Si–H stretches of chloro(difluoromethyl)silane with 3 quanta

In chloro(difluoromethyl)silane (SMILES FC(F)[SiH2]Cl), with the dihedral H–C–Si–Cl near 55°, take 2 Si–H bonds that share their Si atom, namely those of the SiH₂ group, and no other motion. With Δrᵢ a bond's extension and Morse parameters a = 1.47 Å⁻¹, let xᵢ = aᵢΔrᵢ ∈ ℝ, pᵢ = −i∂/∂xᵢ and yᵢ = 1 − exp(−xᵢ). Masses, angles and B3LYP/def2-SVP force constants, rounded, give in cm⁻¹

H = 37.4(p₁² + p₂²) − 0.97p₁p₂ + 34600y₁² + 34300y₂² + 450y₁y₂.

With eigenvalues E₀ ≤ E₁ ≤ … counted by multiplicity, enclose the cluster E₆ to E₉, in which the bonds share 3 quanta. All claims are about this model, not about experiment.

Bounds, including derived ones and the highest Ritz value, are rounded outwards (lower ones down, upper ones up), and the fraction paid for each cross term is rounded up. Percentages come from the printed numbers.

Uncoupled, the Morse levels are 2275.118(v + ½) − 37.4(v + ½)² for bond 1 and 2265.233(v + ½) − 37.4(v + ½)² for bond 2. In products of those states the cluster's diagonal energies are 8628.9 for |30⟩; 8769.6 for |21⟩; 8759.7 for |12⟩; 8599.2 for |03⟩. Moving one quantum gives elements such as ⟨30|H|21⟩ = −11.4 and ⟨21|H|12⟩ = −13.2; for harmonic bonds 1 and 2 with a single quantum it would be −0.485·30.35 + 225/30.35 = −7.3, where 30.35 is the geometric mean of √(34600/37.4) and √(34300/37.4). The eigenvalues of this block are the usual local-mode estimate, and are not bounds.

To count levels, pay for each cross term out of its two squares (2|ab| ≤ a² + b²). That leaves 0.987 of the pᵢ² terms and 0.993 of the yᵢ² terms, so H is at least a sum of Morse oscillators with levels 2252.356(v + ½) − 36.9138(v + ½)² for bond 1 and 2242.570(v + ½) − 36.9138(v + ½)² for bond 2. It gives E₆ ≥ 8513.7, which is 84.3 too low. But it has just 10 states with at most 3 quanta, and the lowest of the others, |04⟩, proves E₁₀ ≥ 10461.

That is 1681 above the highest Ritz value in those 10 products, 8779.69, so Temple's inequality, with that Ritz vector's variance, gives E₉ ≥ 8778.14. For the other levels it would divide by spacings inside the cluster. Lehmann's method needs only the outer gap: if (H − λ)(H − 10461) is negative on a j-dimensional space, then E_(10−j) > λ. The table gives the distance between Lehmann's and Ritz's bounds before rounding (but with their floating-point margins), for three levels and for the widest in the cluster, which is also given relative to the cluster's spread of 181.

quanta in the basis | functions | E₀ | E₆ | E₉ | widest | widest/spread | time
≤ 3 | 10 | 0.00023 | 0.95 | 1.5 | 1.6 | 0.88% | 30 ms
≤ 5 | 21 | 1.3×10⁻⁶ | 0.12 | 0.10 | 0.24 | 0.13% | 20 ms
≤ 7 | 36 | 6.4×10⁻⁸ | 0.0015 | 0.0012 | 0.0023 | 0.0013% | 30 ms
≤ 9 | 55 | 6.6×10⁻⁸ | 3.2×10⁻⁵ | 2.3×10⁻⁵ | 3.3×10⁻⁵ | 1.8×10⁻⁵% | 40 ms

The best enclosures are 2251.49103 ≤ E₀ ≤ 2251.49104 and the following. The last column is the Ritz state's weight on products with all quanta in one bond, uncertified.

level | enclosure | block's eigenvalue | which is | weight
E₆ | [8597.99874, 8597.99878] | 8598.412 | too high | 0.99
E₇ | [8627.53574, 8627.53578] | 8627.950 | too high | 0.99
E₈ | [8751.11483, 8751.11488] | 8751.539 | too high | 0.01
E₉ | [8779.07258, 8779.07261] | 8779.477 | too high | 0.005

The same calculation encloses the lower clusters. The lowest 2 levels of a cluster span [17.052, 17.053] with 1 quantum, [19.668, 19.669] with 2 and [29.536, 29.538] with 3. So for these Si–H bonds the span provably grows from 1 to 3 quanta.

Gaps and ratios use the printed bounds unless stated. Intermediate decimals and uncertified values are each rounded from full precision.